Saturation field of competing exchange on a bond-depleted face-centred cubic lattice, J = (0.6, 1, 0.6, −1)

Spins 1/2 sit on an infinite face-centred cubic lattice with 1/3 of its bonds removed. Its 3D cell has two sites (A1, A2), and A2(0,0,−1) is A2 shifted by (0,0,−1) cells. Each cell's eight bonds form four symmetry classes:
class 1, J₁ = 0.6: A1–A2, A1–A2(0,0,−1) (making chains)
class 2, J₂ = 1: A1–A1(1,0,0), A2–A2(1,0,0) (making chains)
class 3, J₃ = 0.6: A1–A2(1,0,0), A1–A2(1,0,−1) (making chains)
class 4, J₄ = −1: A1–A2(0,1,0), A1–A2(0,1,−1) (making chains)
H = Σ J Sᵢ·Sⱼ − h Σ Sᶻᵢ counts each bond once, with ħ = 1. Bound h*, the least h at which the fully polarized state is a ground state.

Bounds are rounded outwards (lower ones down, upper ones up), and a tiny safety margin can shift even round values. Gaps come from the printed bounds.

Let p₁, p₂, p₃, p₄ average the singlet projector Π = 1/4 − S·S by class, and n average ν = 1/2 − Sᶻ. A cell's energy exceeds the polarized state's by −1.2 p₁ − 2p₂ − 1.2 p₃ + 2p₄ + 2hn. Since 0 ≤ Πᵢⱼ ≤ νᵢ + νⱼ, and the antiferromagnetic couplings sum to 4.4 at A1, h* ≤ 4.4.

Give a magnon, or one flipped spin, the amplitudes u = 1, 1 on A1, A2, changing sign with each step along the first axis. A bond's Π is then (Δu)²/2, and by class Σ(Δu)² is 0, 2 × 2² = 8, 2 × 2² = 8 and 0. So h* ≥ (8 + 0.6 × 8)/(2 × 2) = 16/5 = 3.2.

This optimized state lies below the polarized one for h under its entry, by interval arithmetic.
state | h* ≥
one magnon, with Bloch phases (145°, −108°, 0°) per cell | 3.379
A search for compact bound states of two, three or four magnons found none that beats one magnon.

Spread the coefficients of −1.2 p₁ − 2p₂ − 1.2 p₃ + 2p₄ + 2hn over a cluster to make an operator W, perhaps with added terms whose weights cancel over equivalent places. If W ≥ 0, then summing its symmetry copies shows that no state lies below the polarized one, so h* ≤ h. Here is one of 12 clusters tried with tuned weights, the best trade-off of bound and simplicity in its size range:
I, a square with two of its 20 neighbours: A1, A1(1,0,0), A2(1,1,0), A2(0,1,0), A1(0,1,0), A2(1,0,0)
The table has the best h at which a search by Newton's method certified each, to 0.001, with the number of free weights in brackets.
cluster | sites | equal weights | tuned weights | added pair terms | added three-site terms | gap relative to 3.379 | seconds
I | 6 | 3.901 | 3.381 (2) | none free | none free | 0.059% | 0.5

At h = 3.39, number the sites of I from 1 to 6 and share out these weights evenly:
Π, class 1, total −1.2: −1.2 over 2–6, 4–5
Π, class 2, total −2: −2 over 1–2, 3–4
Π, class 3, total −1.2: −1.2 over 1–6, 3–5
Π, class 4, total 2: 2 over 1–4, 2–3
ν, total 6.78: 2.6 over 1, 3; 2.61 over 2, 4; 1.57 over 5, 6
With 1 to 6 flipped spins, W's lowest levels are 0.0025, 0.090, 0.83, 1.8, 4.2, 6.8. Interval Cholesky factorization proves W ≥ 0.0024 outside the polarized state, where it vanishes, so h* ≤ 3.39. The table's 3.381 comes from a separate certificate at that h, with the weights tuned to seven decimals.

The best upper bound is the table's entry for I with tuned weights, whose certificate isn't printed. So 3.379 ≤ h* ≤ 3.381. The two sides are only 0.002 apart.